Rotating before bounding: a cluster–Ising model on two triangles that share a side

Each site has a spin ½ with Pauli matrices X, Y, Z, and a string is a product of these. Enclose the lowest eigenvalue E₀ of
  (a) H = −2X₁Z₂Z₃ − Z₁X₂Z₃Z₄ − Z₁Z₂X₃Z₄ − 2Z₂Z₃X₄ + X₁X₂ + X₁X₃ + X₂X₃ + X₂X₄ + X₃X₄
  (b) H = −X₁Z₂Z₃ − 4Z₁X₂Z₃Z₄ − Z₁Z₂X₃Z₄ − 4Z₂Z₃X₄ + Z₁Z₂ − 2Z₁Z₃ − Z₂Z₃ + Z₂Z₄ − 2Z₃Z₄
  (c) H = −2X₁Z₂Z₃ − 2Z₁X₂Z₃Z₄ − 2Z₁Z₂X₃Z₄ − 2Z₂Z₃X₄ − X₁X₂ − X₁X₃ − X₂X₃ − X₂X₄ − X₃X₄

Bounds, including intermediate ones, are rounded outwards (lower ones down, upper ones up). Percentages come from the rounded numbers as printed.

(a) A sum Σ aP of mutually anticommuting strings squares to Σ a², so it is at least −√(Σ a²). Splitting the terms into such groups,
  X₁X₃ − 2X₁Z₂Z₃ ≥ −√(1 + 4) = −√5
  X₂X₃ − Z₁Z₂X₃Z₄ ≥ −√(1 + 1) = −√2
  X₂X₄ − Z₁X₂Z₃Z₄ ≥ −√(1 + 1) = −√2
  X₃X₄ − 2Z₂Z₃X₄ ≥ −√(1 + 4) = −√5
  X₁X₂ ≥ −1
and E₀ ≥ −1 − 2√2 − 2√5 ≥ −8.3006.

A unitary U = exp(iθG/2) keeps the spectrum but changes this bound, so G and θ can be chosen to improve it. A string P that anticommutes with G becomes U†PU = cP + i·sPG, where c = cos θ and s = sin θ. G = Y₂Z₃ with c = 0.96, s = 0.28 sends
  −2X₁Z₂Z₃ → −1.92X₁Z₂Z₃ − 0.56X₁X₂, −Z₁X₂Z₃Z₄ → −0.96Z₁X₂Z₃Z₄ + 0.28Z₁Z₂Z₄, −2Z₂Z₃X₄ → −1.92Z₂Z₃X₄ − 0.56X₂X₄, X₁X₂ → 0.96X₁X₂ − 0.28X₁Z₂Z₃, X₁X₃ → 0.96X₁X₃ + 0.28X₁Y₂Y₃, X₂X₄ → 0.96X₂X₄ − 0.28Z₂Z₃X₄, X₃X₄ → 0.96X₃X₄ + 0.28Y₂Y₃X₄
and gives H′ = −2.2X₁Z₂Z₃ + 0.4X₁X₂ − 0.96Z₁X₂Z₃Z₄ + 0.28Z₁Z₂Z₄ − Z₁Z₂X₃Z₄ − 2.2Z₂Z₃X₄ + 0.4X₂X₄ + 0.96X₁X₃ + 0.28X₁Y₂Y₃ + X₂X₃ + 0.96X₃X₄ + 0.28Y₂Y₃X₄.

Grouping again,
  0.4X₁X₂ + 0.28X₁Y₂Y₃ ≥ −0.489
  0.96X₁X₃ − 2.2X₁Z₂Z₃ ≥ −2.401
  X₂X₃ − Z₁Z₂X₃Z₄ ≥ −1.415
  0.4X₂X₄ + 0.28Y₂Y₃X₄ − 0.96Z₁X₂Z₃Z₄ ≥ −1.078
  0.96X₃X₄ − 2.2Z₂Z₃X₄ + 0.28Z₁Z₂Z₄ ≥ −2.417
so E₀ ≥ −7.8.

For an upper bound, use the original H and start from the state with X₁Z₂Z₃ = Z₂Z₃X₄ = Z₁Z₂X₃Z₄ = Z₁X₂Z₃Z₄ = 1. Apply U in turn for
  G = Y₂Z₃, c₁ = 12/13, s₁ = 5/13
  G = Z₂Y₃, c₂ = 24/25, s₂ = 7/25
Only products of the fixed strings have nonzero means in the starting state, so ⟨X₁Z₂Z₃⟩ = ⟨Z₂Z₃X₄⟩ = c₁c₂ = 288/325, ⟨Z₁X₂Z₃Z₄⟩ = c₁ = 12/13, ⟨Z₁Z₂X₃Z₄⟩ = c₂ = 24/25, ⟨X₁X₂⟩ = ⟨X₂X₄⟩ = −s₁c₂ = −24/65, ⟨X₁X₃⟩ = ⟨X₃X₄⟩ = −c₁s₂ = −84/325, ⟨X₂X₃⟩ = 0. This gives ⟨H⟩ = −2·(288/325) − 12/13 − 24/25 − 2·(288/325) − 24/65 − 84/325 − 24/65 − 84/325 = −2172/325 ≤ −6.6830.

Hence −7.8 ≤ E₀ ≤ −6.6830, a gap of 17% of the trial energy's depth below the spectrum's mean (at 0). Numerically (uncertified) E₀ ≈ −6.7082, so the lower bound has 98% of the slack.

(b) Grouping the terms,
  −2Z₁Z₃ − X₁Z₂Z₃ ≥ −√(4 + 1) = −√5
  −Z₂Z₃ − Z₁Z₂X₃Z₄ ≥ −√(1 + 1) = −√2
  −4Z₂Z₃X₄ − 2Z₃Z₄ ≥ −√(16 + 4) = −2√5
  Z₂Z₄ − 4Z₁X₂Z₃Z₄ ≥ −√(1 + 16) = −√17
  Z₁Z₂ ≥ −1
and E₀ ≥ −1 − √2 − 3√5 − √17 ≥ −13.2456.

G = Z₁Y₂Z₃ with c = 0.96, s = −0.28 sends
  −4Z₁X₂Z₃Z₄ → −3.84Z₁X₂Z₃Z₄ − 1.12Z₂Z₄, −4Z₂Z₃X₄ → −3.84Z₂Z₃X₄ + 1.12Z₁X₂X₄, Z₁Z₂ → 0.96Z₁Z₂ − 0.28X₂Z₃, −Z₂Z₃ → −0.96Z₂Z₃ + 0.28Z₁X₂, Z₂Z₄ → 0.96Z₂Z₄ − 0.28Z₁X₂Z₃Z₄
and gives H′ = −X₁Z₂Z₃ − 4.12Z₁X₂Z₃Z₄ − 0.16Z₂Z₄ − Z₁Z₂X₃Z₄ − 3.84Z₂Z₃X₄ + 1.12Z₁X₂X₄ + 0.96Z₁Z₂ − 0.28X₂Z₃ − 2Z₁Z₃ − 0.96Z₂Z₃ + 0.28Z₁X₂ − 2Z₃Z₄.

Grouping again,
  0.28Z₁X₂ − 0.96Z₂Z₃ − Z₁Z₂X₃Z₄ ≥ −1.415
  0.96Z₁Z₂ − 4.12Z₁X₂Z₃Z₄ ≥ −4.231
  −2Z₁Z₃ − X₁Z₂Z₃ ≥ −2.237
  −0.28X₂Z₃ − 0.16Z₂Z₄ ≥ −0.323
  1.12Z₁X₂X₄ − 3.84Z₂Z₃X₄ − 2Z₃Z₄ ≥ −4.473
so E₀ ≥ −12.679.

For an upper bound, use the original H and start from the state with X₁Z₂Z₃ = Z₂Z₃X₄ = Z₁Z₂X₃Z₄ = Z₁X₂Z₃Z₄ = 1. Apply U in turn for
  G = Y₁Z₂, c₁ = 21/29, s₁ = 20/29
  G = Z₂Y₄, c₂ = 12/13, s₂ = 5/13
Then ⟨X₁Z₂Z₃⟩ = c₁ = 21/29, ⟨Z₁X₂Z₃Z₄⟩ = 1, ⟨Z₁Z₂X₃Z₄⟩ = c₁c₂ = 252/377, ⟨Z₂Z₃X₄⟩ = c₂ = 12/13, ⟨Z₁Z₂⟩ = ⟨Z₂Z₃⟩ = ⟨Z₂Z₄⟩ = 0, ⟨Z₁Z₃⟩ = s₁ = 20/29, ⟨Z₃Z₄⟩ = s₂ = 5/13. This gives ⟨H⟩ = −21/29 − 4 − 252/377 − 4·(12/13) − 2·(20/29) − 2·(5/13) = −4235/377 ≤ −11.2334.

Hence −12.679 ≤ E₀ ≤ −11.2334, a gap of 13% of the trial energy's depth below the spectrum's mean (at 0). Numerically E₀ ≈ −11.3393, so the lower bound has 93% of the slack.

(c) Grouping the terms,
  −X₁X₃ − 2X₁Z₂Z₃ ≥ −√(1 + 4) = −√5
  −X₂X₃ − 2Z₁Z₂X₃Z₄ ≥ −√(1 + 4) = −√5
  −X₂X₄ − 2Z₁X₂Z₃Z₄ ≥ −√(1 + 4) = −√5
  −X₃X₄ − 2Z₂Z₃X₄ ≥ −√(1 + 4) = −√5
  −X₁X₂ ≥ −1
and E₀ ≥ −1 − 4√5 ≥ −9.9443.

G = Y₂Z₃ with c = 0.96, s = −0.28 sends
  −2X₁Z₂Z₃ → −1.92X₁Z₂Z₃ + 0.56X₁X₂, −2Z₁X₂Z₃Z₄ → −1.92Z₁X₂Z₃Z₄ − 0.56Z₁Z₂Z₄, −2Z₂Z₃X₄ → −1.92Z₂Z₃X₄ + 0.56X₂X₄, −X₁X₂ → −0.96X₁X₂ − 0.28X₁Z₂Z₃, −X₁X₃ → −0.96X₁X₃ + 0.28X₁Y₂Y₃, −X₂X₄ → −0.96X₂X₄ − 0.28Z₂Z₃X₄, −X₃X₄ → −0.96X₃X₄ + 0.28Y₂Y₃X₄
and gives H′ = −2.2X₁Z₂Z₃ − 0.4X₁X₂ − 1.92Z₁X₂Z₃Z₄ − 0.56Z₁Z₂Z₄ − 2Z₁Z₂X₃Z₄ − 2.2Z₂Z₃X₄ − 0.4X₂X₄ − 0.96X₁X₃ + 0.28X₁Y₂Y₃ − X₂X₃ − 0.96X₃X₄ + 0.28Y₂Y₃X₄.

Grouping again,
  −0.4X₁X₂ + 0.28X₁Y₂Y₃ ≥ −0.489
  −0.96X₁X₃ − 2.2X₁Z₂Z₃ ≥ −2.401
  −X₂X₃ − 2Z₁Z₂X₃Z₄ ≥ −2.237
  −0.4X₂X₄ + 0.28Y₂Y₃X₄ − 1.92Z₁X₂Z₃Z₄ ≥ −1.982
  −0.96X₃X₄ − 2.2Z₂Z₃X₄ − 0.56Z₁Z₂Z₄ ≥ −2.465
so E₀ ≥ −9.574.

For an upper bound, use the original H and start from the state with X₁Z₂Z₃ = Z₂Z₃X₄ = Z₁Z₂X₃Z₄ = Z₁X₂Z₃Z₄ = 1. Apply U in turn for
  G = Y₂Z₃, c₁ = 24/25, s₁ = −7/25
  G = Y₁Z₂Z₄, c₂ = 12/13, s₂ = −5/13
  G = Z₁Y₃Z₄, c₃ = 24/25, s₃ = −7/25
Then ⟨X₁Z₂Z₃⟩ = ⟨Z₂Z₃X₄⟩ = c₁c₂ = 288/325, ⟨Z₁X₂Z₃Z₄⟩ = c₁c₃ + s₁s₂s₃ = 7243/8125, ⟨Z₁Z₂X₃Z₄⟩ = c₂c₃ = 288/325, ⟨X₁X₂⟩ = ⟨X₂X₄⟩ = −s₁c₃ + c₁s₂s₃ = 3024/8125, ⟨X₁X₃⟩ = ⟨X₃X₄⟩ = −s₂ = 5/13, ⟨X₂X₃⟩ = s₁s₂c₃ − c₁s₃ = 3024/8125. This gives ⟨H⟩ = −2·(288/325) − 2·(7243/8125) − 2·(288/325) − 2·(288/325) − 3024/8125 − 5/13 − 3024/8125 − 3024/8125 − 5/13 = −8.9856.

Hence −9.574 ≤ E₀ ≤ −8.9856, a gap of 6.5% of the trial energy's depth below the spectrum's mean (at 0). Numerically E₀ ≈ −9.0000, so the lower bound has 98% of the slack.